Eight impenetrable particles of unequal masses

Point particles of masses 2, 3, 4, 2, 6, 4, 6 and 2 keep that order in a hard box of length 1. H = −Σ(1/mᵢ)∂ᵢ², and ψ vanishes at every contact, so this is a billiard in an 8-simplex. Bound its ground energy E, in units of π².

Bounds are rounded outwards (lower ones down, upper ones up). Percentages come from the printed bounds.

Equal masses m are free fermions with E = 204/m, and adding mass lowers E, so 34 ≤ E ≤ 102.

Let s₀, …, s₈ be the gaps. Their product φ is positive, and its local energy Hφ/φ, whose minimum is a lower bound (Barta), is 1/(s₀s₁) + 2/(3s₁s₂) + 1/(2s₂s₃) + 1/(s₃s₄) + 1/(3s₄s₅) + 1/(2s₅s₆) + 1/(3s₆s₇) + 1/(s₇s₈). Apply AM–GM with the weights (8, 5, 4, 7, 3, 5, 3, 8)/43. The resulting monomial is least at s = (8, 13, 9, 11, 10, 8, 8, 11, 8)/86, so π²E ≥ 8×43³/(8³²·9⁹·10¹⁰·11²²·13¹³·14⁷·15⁵·16²⁰·18⁶·20⁵)^(1/43), or E ≥ 42.21.

Dropping the kinetic energy of every (k + 1)-th particle turns it into a wall that may stand anywhere. A block between walls costs e/length², and by Hölder the blocks together cost at least (Σ∛e)³. Unequal blocks are triangles and tetrahedra, certified by finite elements. Their e and all cube roots are rounded down.

k | frozen particles | blocks' masses and e | cost
1 | 1, 3, 5, 7 | (3) 1/3; (2) 1/2; (4) 1/4; (2) 1/2 | (0.693 + 0.793 + 0.629 + 0.793)³ ≥ 24.59
1 | 2, 4, 6, 8 | (2) 1/2; (4) 1/4; (6) 1/6; (6) 1/6 | (0.793 + 0.629 + 0.550 + 0.550)³ ≥ 16.04
2 | 1, 4, 7 | (3, 4) 1.450; (6, 4) 1.031; (2) 1/2 | (1.131 + 1.010 + 0.793)³ ≥ 25.25
2 | 2, 5, 8 | (2) 1/2; (4, 2) 1.821; (4, 6) 1.031 | (0.793 + 1.221 + 1.010)³ ≥ 27.65
2 | 3, 6 | (2, 3) 2.062; (2, 6) 1.555; (6, 2) 1.555 | (1.272 + 1.158 + 1.158)³ ≥ 46.19
3 | 1, 5 | (3, 4, 2) 5.043; (4, 6, 2) 4.173 | (1.714 + 1.609)³ ≥ 36.69
3 | 2, 6 | (2) 1/2; (4, 2, 6) 3.962; (6, 2) 1.555 | (0.793 + 1.582 + 1.158)³ ≥ 44.09
3 | 3, 7 | (2, 3) 2.062; (2, 6, 4) 4.173; (2) 1/2 | (1.272 + 1.609 + 0.793)³ ≥ 49.59
3 | 4, 8 | (2, 3, 4) 4.953; (6, 4, 6) 2.662 | (1.704 + 1.385)³ ≥ 29.47

Each particle moves in k of its k + 1 rows, so E ≥ 24.59 + 16.04 ≥ 40.63, E ≥ (25.25 + 27.65 + 46.19)/2 ≥ 49.54 and E ≥ (36.69 + 44.09 + 49.59 + 29.47)/3 ≥ 53.28. From above, try Πsᵃ, with a power a for each gap.

gap | adjacent Σ1/m | a | Σ(1/m)/(2a − 1) | mean s
s₀ | 1/2 | 5/4 | 1/3 | 3.5/34 = 0.103
s₁ | 1/2 + 1/3 = 5/6 | 3/2 | 5/12 | 4/34 = 0.118
s₂ | 1/3 + 1/4 = 7/12 | 3/2 | 7/24 | 4/34 = 0.118
s₃ | 1/4 + 1/2 = 3/4 | 3/2 | 3/8 | 4/34 = 0.118
s₄ | 1/2 + 1/6 = 2/3 | 3/2 | 1/3 | 4/34 = 0.118
s₅ | 1/6 + 1/4 = 5/12 | 5/4 | 5/18 | 3.5/34 = 0.103
s₆ | 1/4 + 1/6 = 5/12 | 5/4 | 5/18 | 3.5/34 = 0.103
s₇ | 1/6 + 1/2 = 2/3 | 3/2 | 1/3 | 4/34 = 0.118
s₈ | 1/2 | 5/4 | 1/3 | 3.5/34 = 0.103

With Σ(2a + 1) = 34 and the fourth column's sum, Dirichlet's integral gives π²E ≤ 33×32×(107/36)/4. A polynomial factor improves on it:

degree | terms | E ≤ | excess over 53.28 | time
0 | 1 | 79.51 | 49% | 8 ms
1 | 9 | 79.09 | 48% | 8 ms
2 | 45 | 72.30 | 36% | 10 ms
3 | 165 | 71.08 | 33% | 60 ms

So 53.28 ≤ E ≤ 71.08, where the lower bound is that of k = 3. The last trial state has the mean gaps (0.105, 0.125, 0.114, 0.121, 0.117, 0.100, 0.100, 0.115, 0.103).